Quantum Max Cut on an open chain of 12, with weights

On 12 qubits, hᵢⱼ = (1 − SWAPᵢⱼ)/2 projects on a singlet. Bound the top eigenvalue λ of Σ w hᵢⱼ over the 11 edges:
w = 3 on 1–2, 10–11
w = 2 on 3–4, 6–7, 11–12
w = 1 on 2–3, 4–5, 5–6, 7–8, 8–9, 9–10

Bounds are rounded outwards (lower ones down, upper ones up). Percentages come from the printed bounds, and the share of λ that the matching achieves is rounded down.

Any state's score bounds λ from below. A maximum cut, {1,3,5,7,9,11} | {2,4,6,8,10,12}, takes every edge, and scores 18/2 as a product state. Singlets on the matching 1–2, 3–4, 6–7, 8–9, 10–11 leave 1/4 on the other edges, and score 11 + 7/4 = 12.75.

From above, a star of d edges has Σh ≤ (d+1)/2, so the positive parts of 2⟨h⟩ − 1 form a fractional matching. Its dual, yᵢ + yⱼ ≥ w with y = 3 on {1}, 2 on {6,11} and 1 on {3,4,8,10} (0 elsewhere), gives λ ≤ (18 + 11)/2 = 14.5.

Squares of Hermitian operators are nonnegative, and expand by h² = h and {hᵢⱼ, hᵢₖ} = (hᵢⱼ + hᵢₖ − hⱼₖ)/2.
  (9 − 8h₁,₂ − 2h₂,₃)² = 81 − 72h₁,₂ − 24h₂,₃ − 8h₁,₃, weight 12
  (6 − 5h₃,₄ − 2h₄,₅)² = 36 − 30h₃,₄ − 15h₄,₅ − 5h₃,₅, weight 19
  (3 − 2(h₅,₆ + h₆,₇))² = 9 − 6(h₅,₆ + h₆,₇) − 2h₅,₇, weight 48
  (3 − 2(h₆,₇ + h₇,₈))² = 9 − 6(h₆,₇ + h₇,₈) − 2h₆,₈, weight 48
  (4 − 3h₈,₉ − 2h₉,₁₀)² = 16 − 12h₈,₉ − 9h₉,₁₀ − 3h₈,₁₀, weight 24
  (4 − 2h₉,₁₀ − 3h₁₀,₁₁)² = 16 − 9h₉,₁₀ − 12h₁₀,₁₁ − 3h₉,₁₁, weight 8
  (4 − 3h₁₀,₁₁ − 2h₁₁,₁₂)² = 16 − 12h₁₀,₁₁ − 9h₁₁,₁₂ − 3h₁₀,₁₂, weight 64
The weighted sum is ≥ 0, with constant 12×81 + 19×36 + 48×9 + 48×9 + 24×16 + 8×16 + 64×16 = 4056. Dropping non-edges, each coefficient of −h should reach 288w:
  1–2: 12×72 = 864
  2–3: 12×24 = 288
  3–4: 19×30 = 570, short by 6
  4–5: 19×15 = 285, short by 3
  5–6: 48×6 = 288
  6–7: 2×48×6 = 576
  7–8: 48×6 = 288
  8–9: 24×12 = 288
  9–10: 24×9 + 8×9 = 288
  10–11: 8×12 + 64×12 = 864
  11–12: 64×9 = 576
Since h ≤ 1, λ ≤ (4056 + 9)/288 < 14.1146.

Diagonalization certifies 13.63346 ≤ λ ≤ 13.63347. Measured from the lower end, the stars are 6.4% off and these squares 3.5%. At level k of a hierarchy, a semidefinite program finds the best sum of squares of degree-k polynomials in Paulis or swaps:
  Pauli level 1 (66 moments): λ ≤ 18.0001, 32% off
  swap level 1 (1551 moments, 1 s): λ ≤ 13.6626, 0.21% off
  Pauli level 2 (1551 moments, 2 s): λ ≤ 13.63417, 0.0052% off
  swap level 1 plus products of two edges (2937 moments, 8 s): λ ≤ 13.63347, <0.001% off

Uncertified ⟨h⟩ at swap level 1 (in brackets, the top eigenstate): 0.99 (0.99) on 1–2, 0.35 (0.34) on 2–3, 0.93 (0.94) on 3–4, 0.49 (0.46) on 4–5, 0.63 (0.63) on 5–6, 0.82 (0.83) on 6–7, 0.60 (0.58) on 7–8, 0.77 (0.75) on 8–9, 0.58 (0.58) on 9–10, 0.80 (0.80) on 10–11, 0.68 (0.69) on 11–12. The relaxation puts 4.005 on the 10 pairs within {8…12}, where a total spin ≥ 1/2 allows (5 − 1)(5 + 3)/8 = 4. That constraint alone gives 13.6623, closing 1% of the gap.

By the printed squares alone, the matching achieves 12.75/14.1146 ≥ 90.3% of λ.